Laser alignment of (Z)-1-chloropropene at 10 GW/cm²

Treat (Z)-1-chloropropene (SMILES C/C=C\Cl) as a rigid rotor with polarizabilities 10.5, 7.52 and 5.87 Å³ along its principal axes of inertia a, b and c (B3LYP/def2-SVPD), in a linearly polarized, nonresonant laser. With no angular momentum about the polarization, a state is a function of the polarization's direction n = (x, y, z) in that frame. In GHz, with L = −i n×∇ on the unit sphere, rounded rotational constants, a coupling of 0.3163 per Å³·GW/cm² and an isotropic shift dropped,

H = 14.3 L_x² + 3.53 L_y² + 2.88 L_z² − 14.6x² − 5.2y².

Ignoring nuclear spin, bound the ground level E, the distance δ to the lowest level that is odd under n → −n, and the alignment ⟨x²⟩. All claims are about this model, not about experiment.

Bounds, including derived ones, are rounded outwards (lower ones down, upper ones up). Percentages come from the printed numbers.

Write X = x², Y = y² and Z = z², so that X + Y + Z = 1. Since ‖(iL_x − w·yz)ψ‖² ≥ 0, L_x² ≥ w(Z − Y) − w²YZ for any real w, and cyclically for the other axes. The choices w = (−0.109, 1.26, −1.151) give

14.3 L_x² ≥ −1.5587(Z − Y) − 0.1698983YZ,
3.53 L_y² ≥ 4.4478(X − Z) − 5.604228ZX,
2.88 L_z² ≥ −3.31488(Y − X) − 3.81542688XY,

so H ≥ U ≈ −6.8373X − 6.9562Y − 6.0065Z − 0.1699YZ − 5.6042ZX − 3.8154XY. A quadratic on a triangle is lowest at a corner, or at a stationary point of an edge or of the inside. The corners give −6.8373, −6.9562 and −6.0065, and the stationary points −7.8538 at (0.574, 0, 0.426) and −7.8515 at (0.484, 0.516, 0). Hence E ≥ −7.854, where the potential alone gives −14.6.

The table shows what each square is worth, with the other w's optimized again. If the w's add to zero, U is the local energy of the exponential of a quadratic form, as in Barta's method. Slack is the distance to the best upper bound below, −7.3433026, relative to the zero-point energy 7.26.

choice | bound | slack
all three free | −7.854 | 7.0%
sum zero: (−0.109, 1.26, −1.151) | −7.854 | 7.0%
without 14.3 L_x² | −7.981 | 8.8%
without 3.53 L_y² | −9.26 | 26%
without 2.88 L_z² | −8.97 | 22%

Here the third free parameter gains almost nothing over Barta's form.

From above, a constant has energy −19.8/3, so E ≤ −6.600, too high by 10% of the zero-point energy. To converge, keep the spherical harmonics of one parity up to degree J (Ritz's upper bound), and among the rest replace the potential by −14.6. That lowers H and leaves only degree J + 2 coupled, while higher degrees lie above 2.88(J + 4)(J + 5) − 14.6.

J (even, odd) | E | odd level | δ | time
0, 1 | [−7.7, −6.6] | [−3.76, −3.38] | [2.8, 4.4] | 10 ms
2, 3 | [−7.3440, −7.3372] | [−3.69039, −3.68940] | [3.6468, 3.6546] | 10 ms
4, 5 | [−7.3433099, −7.3433026] | [−3.69032026, −3.69031969] | [3.65298, 3.65300] | 20 ms

This passes the three squares at J = 0. Without the laser δ would be 6.41, so it is now 0.57 of that. E is concave in the coefficient 14.6 of −x², with slope −⟨x²⟩. It is at least −7.2976 at 14.5 and −7.38914 at 14.7, and at most −7.3433 midway. So (−7.2976 + 7.3433)/0.1 ≤ ⟨x²⟩ ≤ (−7.3433 + 7.38914)/0.1, and the a axis of (Z)-1-chloropropene has 0.4570 ≤ ⟨x²⟩ ≤ 0.4584. The last Ritz state has means (0.458, 0.277, 0.265) for (X, Y, Z), uncertified.

Gaps and ratios use the printed bounds unless stated. Intermediate decimals and uncertified values are each rounded from full precision.